Proving the ground-state spin of a six-site cluster with 10 bonds as the repulsion varies

The six sites have one orbital each, and the 10 bonds are 1–2–3–4–5–6, 1–4, 1–6, 2–4, 2–5 and 3–6. The Hamiltonian is H = −t Σ hᵢⱼ + U Σ nᵢ↑nᵢ↓, where hᵢⱼ = Σσ (c†ᵢσ cⱼσ + h.c.) hops along a bond. Here t = −1, so energies are in units of |t|.

E(S) is the finite model's lowest energy with seven electrons and total spin S. Which spin is lowest at each point of 4 ≤ U ≤ 16?

Lower bounds are rounded down, intervals where the spin is proved are rounded inwards, and those that contain a crossing outwards. Percentages come from the printed intervals.

The one-electron levels are −2.718, −1, 0 (twice), 0.325 and 3.392, so seven free electrons leave an open shell, with three in the two orbitals at 0. Values on a grid prove nothing in between, but each E is a minimum of functions linear in U, and so is concave. It therefore lies above the chord through any two lower bounds, between their points, and below the straight line ⟨H(U)⟩ of any one trial state, whose slope is that state's number of doubly occupied sites. The lower bounds below come from verified Cholesky factorizations (the numbers of multiplets are 210 for S = 1/2 and 84 for S = 3/2; 0.2 s in all), and the lines from the lowest state at each point, rounded upwards.

U | E(1/2) ≥ | line above E(1/2) | E(3/2) ≥ | line above E(3/2) | other spins ≥
4 | −1.3161 | −6.5317 + 1.304U | −1.2809 | −6.5175 + 1.3092U | 1.2822
5 | −0.0373 | −6.3141 + 1.2554U | −0.0010 | −6.2631 + 1.2525U | 2.2822
6 | 1.1977 | −6.0979 + 1.216U | 1.2277 | −6.0122 + 1.2067U | 3.2822
7 | 2.3970 | −5.8899 + 1.1839U | 2.4155 | −5.7769 + 1.1704U | 4.2822
8 | 3.5674 | −5.694 + 1.1577U | 3.5709 | −5.5626 + 1.1418U | 5.2822
8.4 | 4.0286 | −5.6194 + 1.1486U | 4.0256 | −5.4831 + 1.1321U | 5.6822
9 | 4.7140 | −5.5118 + 1.1363U | 4.7009 | −5.3706 + 1.1191U | 6.2822
12 | 8.0494 | −5.0481 + 1.0915U | 7.9847 | −4.9139 + 1.0749U | 9.2822
16 | 12.3421 | −4.5923 + 1.0585U | 12.2178 | −4.5059 + 1.0453U | 13.2822

The lines above E(3/2) from U = 12 and 16 meet at U ≈ 13.7838, at a height of 9.9023. The nearest rival chord, under E(1/2), is at 9.9637 there and clears both ends too, so S = 3/2 on that whole interval. Between U = 8 and 8.4, the chord under E(3/2) minus the line −5.694 + 1.1577U above E(1/2) goes from 0.0033 to −0.00508, which gives S = 1/2 from 8 up to 8.15. Between U = 8.4 and 8, the chord under E(1/2) minus the line −5.4831 + 1.1321U above E(3/2) goes from 0.00206 to −0.0063, which gives S = 3/2 from 8.4 down to 8.31. The points were chosen one at a time, each near the middle of a long stretch that was still open. Using every interval's chords and the lines from its two ends, they decide this much:

point added | proved | share of the range left open
4 and 16 | S = 1/2 on (4, 4.19); S = 3/2 on (14.68, 16) | 87%
8 | S = 1/2 on (4, 4.38) and (7.95, 8.04); S = 3/2 on (13.61, 16) | 76%
12 | S = 1/2 on (4, 4.38) and (7.95, 8.06); S = 3/2 on (10.59, 16) | 51%
6 | S = 1/2 on (4, 4.7), (5.23, 6.66) and (7.77, 8.06); S = 3/2 on (10.59, 16) | 35%
9 | S = 1/2 on (4, 4.7), (5.23, 6.66) and (7.77, 8.11); S = 3/2 on (8.54, 16) | 17%
7 | S = 1/2 on (4, 4.7) and (5.23, 8.11); S = 3/2 on (8.54, 16) | 8.0%
5 | S = 1/2 on (4, 8.11); S = 3/2 on (8.54, 16) | 3.6%
8.4 | S = 1/2 on (4, 8.15); S = 3/2 on (8.31, 16) | 1.3%

The doublet and the quartet cross somewhere in 8.15 ≤ U ≤ 8.31. At U = 8.4 their lines' slopes are 1.1486 and 1.1321, so raising U favours the quartet.